Stretching zero-point energy of HAgF⁻

Consider the 2 bonds of HAgF⁻, leaving out all other motion: 1 is Ag–F (2.072 Å, a = 1.83 Å⁻¹); 2 is Ag–H (1.623 Å, a = 1.58 Å⁻¹). With Δrᵢ a bond's extension and aᵢ its Morse parameter, let xᵢ = aᵢΔrᵢ ∈ ℝ, pᵢ = −i∂/∂xᵢ and yᵢ = 1 − exp(−xᵢ). Wilson's kinetic matrix and B3LYP/def2-TZVPPD force constants, rounded and without couplings under 0.4%, give symmetric matrices g and f. In cm⁻¹, H = p·gp + y·fy, with

p·gp = 3.5p₁² + 42.2p₂² − 0.91p₁p₂,
y·fy = 11900y₁² + 18000y₂² + 190y₁y₂.

Bound its lowest eigenvalue E. All claims are about this model, not about experiment.

Bounds, including any figure marked "at least" or "at most", are rounded outwards (lower ones down, upper ones up); within lower bounds, ε and d·η/2 are rounded up, and the bonds' energies down, while the full N is shrunk slightly. The percentages below come from the printed numbers.

Uncoupled, each bond would be a Morse oscillator with energy √(gᵢᵢfᵢᵢ) − gᵢᵢ/4, in all 203.2083 + 861.0003 = 1064.2086. Since |2gᵢⱼpᵢpⱼ| ≤ ε(gᵢᵢpᵢ² + gⱼⱼpⱼ²) for ε = |gᵢⱼ|/√(gᵢᵢgⱼⱼ), and likewise for f, paying for the cross terms leaves the shares (0.962, 0.962) of the gᵢᵢ and (0.993, 0.993) of the fᵢᵢ. So E ≥ 198.62 + 841.68 = 1040.3, and with one quantum in bond 1 the next level is at least 1432.5.

Completing a square with any vector field F(x) gives p·gp ≥ div F − F·g⁻¹F. Take F = N(y − η) for a matrix N with diagonal d, so that div F = Σdᵢ(1 − yᵢ), and put η = f⁻¹d/2. What remains is a quadratic form, and

E ≥ tr N − d·η/2 whenever f − Nᵀg⁻¹N ⪰ 0.

For N = diag(197.5, 864.8) that matrix has the pivots 740, 0.705, and E ≥ 1062.3 − 11.17. The choice N = √(gf) makes the matrix vanish. Its trace is half the sum of the harmonic frequencies 407.9, 1743.1, which before their rounding is at least 1075.47404. It has d = (203.95, 871.52) and η = (0.00838, 0.0242), whose unrounded values give d·η/2 ≤ 11.38423. A rounded version that passes the test exactly is N = [203.95, −7.31; −1.31, 871.51], which gives 1064.076.

From above, take the product of exp(−bᵢ(1 − mᵢ)xᵢ + bᵢyᵢ), with b = (58.31, 20.65) and means ⟨y⟩ = m = (0.00838, 0.0242). Its energy is 526.358 (kinetic) + 526.474 (variances) + 11.416 (m·fm). Ritz's method multiplies it by polynomials in y. Each distance below is to the best opposite bound, 1064.090353 or 1064.090356, relative to the anharmonic correction 11.38423.

method | bound | distance | time
N diagonal | ≥ 1051.13 | 114% | 20 ms
N full (4 entries) | ≥ 1064.08981 | 0.0048% | 2 ms
degree 0 (1 function) | ≤ 1064.25 | 1.4% | 10 ms
degree 2 (6 functions) | ≤ 1064.0933 | 0.026% | 10 ms
degree 4 (15 functions) | ≤ 1064.090363 | 8.8×10⁻⁵% | 10 ms
degree 6 (28 functions) | ≤ 1064.090356 | 2.6×10⁻⁵% | 10 ms

Temple's inequality, with the variance 0.0006272 at degree 6 and the next level's bound 1432.5, gives E ≥ 1064.090353. That beats the full N. So 1064.090353 ≤ E ≤ 1064.090356 for HAgF⁻, and the uncoupled value is too high by at least 0.11.

Relative to the diagonal, bonds 1 and 2 are coupled by −0.037 in g and 0.006 in f, and their y's have correlation −0.017 in the Ritz state. Ignoring it costs at most 13 from below (N diagonal) and at most 0.16 from above (a product).

For other masses, recalculate the full N, and the Ritz value at degree 6 with b and m adapted to the new g. A deuteron on bond 2 makes g₂₂ = 21.34 and 817.40944 ≤ E ≤ 817.41031.

Gaps and ratios use the printed bounds unless stated. Intermediate decimals and uncertified values are each rounded from full precision. The final lower bound is from Temple's inequality. The rounded N that is printed proves less.